Rydberg blockade on a 19-site patch of the honeycomb lattice, at detuning Δ = 2

19 atoms sit on a triangular grid of spacing 1 (dots are empty):
 .   1   .   .   .   .
   .   2   3   .   4   .
 5   6   .   7   8   .
   .   9  10   .  11  12
 .  13   .  14  15   .
   .  16  17   .   .   .
 .  18   .  19   .   .
A radius of 1.3 blockades 21 pairs: 1–2, 2–3, 2–6, 3–7, 4–8, 5–6, 6–9, 7–8, 7–10, 8–11, 9–10, 9–13, 10–14, 11–12, 11–15, 13–16, 14–15, 14–17, 16–17, 16–18, 17–19. No such pair may be doubly excited. In units of half the Rabi frequency, H = −Σ σˣᵢ − Δk on the allowed configurations, where k counts excited atoms and Δ = 2. Bound the lowest energy E₀.

Bounds, including those on Hψ/ψ, ⟨k⟩ and the cliques' levels, are rounded outwards (lower ones down, upper ones up). Widths come from the printed bounds.

Keeping the blockade only inside the cliques {1,2}, {3,7}, {4,8}, {5,6}, {9,13}, {10}, {11,12}, {14,15}, {16,18}, {17,19} enlarges the space, which can only lower the energy. Each clique is then a superatom whose drive grows as √size, with lowest level −(2 + √(4 + 4×2))/2 > −2.733 and −(2 + √(4 + 4×1))/2 > −2.415, so E₀ ≥ −9×2.733 − 2.415 = −27.012.

Off-diagonal elements are ≤ 0, so E₀ ≥ min Hψ/ψ for any ψ > 0 (Barta). The N(k) configurations with k excitations leave at most F(k) atoms free to be excited. Take ψ = 1.37ᵏ. Then Hψ/ψ (last column) is lowest for an excited set that leaves the most free:
k | N | such a set | its free atoms | F | −k/1.37 − 2k − 1.37F ≥
0 | 1 | {} | {1…19} | 19 | −26.03
1 | 19 | {1} | {3…19} | 17 | −26.02
2 | 150 | {1,3} | {4,5,6,8…19} | 15 | −26.01
3 | 645 | {1,3,4} | {5,6,9…19} | 13 | −26
4 | 1667 | {1,3,4,5} | {9…19} | 11 | −25.99
5 | 2700 | {1,3,4,5,12} | {9,10,13…19} | 9 | −25.98
6 | 2769 | {1,3,4,5,12,15} | {9,10,13,16,17,18,19} | 7 | −25.97
7 | 1764 | {1,3,10,12,13,15,18} | {4,5,6,8,17,19} | 6 | −27.33
8 | 657 | {1,3,4,10,12,13,15,18} | {5,6,17,19} | 4 | −27.32
9 | 124 | {1,3,4,5,10,12,13,15,18} | {17,19} | 2 | −27.31
10 | 8 | {1,3,4,5,10,12,13,15,17,18} | {} | 0 | −27.3
So this ψ gives E₀ ≥ −27.33. From above, ψ = 2.1ᵏ weights the rows by N×4.41ᵏ, mostly k = 5 (1.6%), k = 6 (7.3%), k = 7 (20.6%), k = 8 (33.9%), k = 9 (28.2%) and k = 10 (8.0%). The unrounded weights give ⟨k⟩ ≥ 8.030, so E₀ ≤ −(2 + 2/2.1)⟨k⟩ ≤ −23.70.

Now let ψ be any function of k. Barta gives E₀ ≥ −27.15 if every ratio r(k) = ψ(k+1)/ψ(k) has F(k)r(k) ≤ 27.15 − 2k − k/r(k−1). Rounding each down:
  r(0) = 27.15/19 → 1.428
  r(1) = (27.15 − 2 − 1/1.428)/17 → 1.438
  r(2) = (27.15 − 4 − 2/1.438)/15 → 1.45
  r(3) = (27.15 − 6 − 3/1.45)/13 → 1.467
  r(4) = (27.15 − 8 − 4/1.467)/11 → 1.493
  r(5) = (27.15 − 10 − 5/1.493)/9 → 1.533
  r(6) = (27.15 − 12 − 6/1.533)/7 → 1.605
  r(7) = (27.15 − 14 − 7/1.605)/6 → 1.464
  r(8) = (27.15 − 16 − 8/1.464)/4 → 1.421
  r(9) = (27.15 − 18 − 9/1.421)/2 → 1.408
and finally 27.15 − 20 − 10/1.408 ≈ 0.048 ≥ 0. This is a tridiagonal eigenproblem with squared off-diagonals (k+1)F(k) = 19, 34, 45, 52, 55, 54, 49, 48, 36, 20. Rayleigh's upper bound replaces F(k) by its mean (k+1)N(k+1)/N(k), giving 19, 2²×150/19 ≈ 31.6, 3²×645/150 ≈ 38.7, 4²×1667/645 ≈ 41.4, 5²×2700/1667 ≈ 40.5, 6²×2769/2700 ≈ 36.9, 7²×1764/2769 ≈ 31.2, 8²×657/1764 ≈ 23.8, 9²×124/657 ≈ 15.3, 10²×8/124 ≈ 6.45.

Or each excited atom brings its own factor:
atoms | neighbours | factor | true occupation ≈
1, 12, 18 | 1: {2} | 1.73 | 0.85
4, 5, 19 | 4: {8} | 1.37 | 0.40
3, 13, 15 | 3: {2,7} | 1.73 | 0.84
2, 11, 16 | 2: {1,3,6} | 0.99 | 0.002
6, 8, 17 | 6: {2,5,9} | 1.37 | 0.38
7, 9, 14 | 7: {3,8,10} | 0.99 | 0.002
10 | 10: {7,9,14} | 1.73 | 0.84
Of the 10,504 configurations, none is worse than the first of these three:
  none excited, all free: −7×1.73 − 6×0.99 − 6×1.37 ≥ −26.270
  {1,3,10,12,13,15,18} excited, {4,5,6,8,17,19} free: −14 − 7/1.73 − 6×1.37 ≥ −26.267
  {4} excited, {1,2,3,5,6,7,9…19} free: −2 − 1/1.37 − 7×1.73 − 6×0.99 − 4×1.37 ≥ −26.260
So E₀ ≥ −26.270, against −27.33 with one factor.

Barta's and Rayleigh's bounds, each optimized separately, with parameters counted after symmetry and widths relative to the 5.123 that driving provably gains below −20:
  ψ(k), from the two tridiagonal eigenvalues (10 parameters): [−27.1431, −23.7580], 66%
  a factor per excited atom (7 parameters): [−26.2460, −25.1208], 22%
  × a function of k (16 parameters, 0.2 s): [−26.0218, −25.1209], 18%
  × a factor per free atom (21 parameters, 0.7 s): [−25.2135, −25.1229], 1.8%
  × pair factors at distance 2 in the blockade graph (31 parameters, 2 s): [−25.1719, −25.1229], 0.96%
  eigenvector (all 10,504 configurations): [−25.1231, −25.1230]

Eigenvectors also give E₀ ≥ −23.0818 at Δ = 1.75 and −27.2263 at 2.25. By concavity in Δ, the ground state's ⟨k⟩ lies between 4(25.123 − 23.0818) = 8.1648 and 4(27.2263 − 25.123) = 8.4132.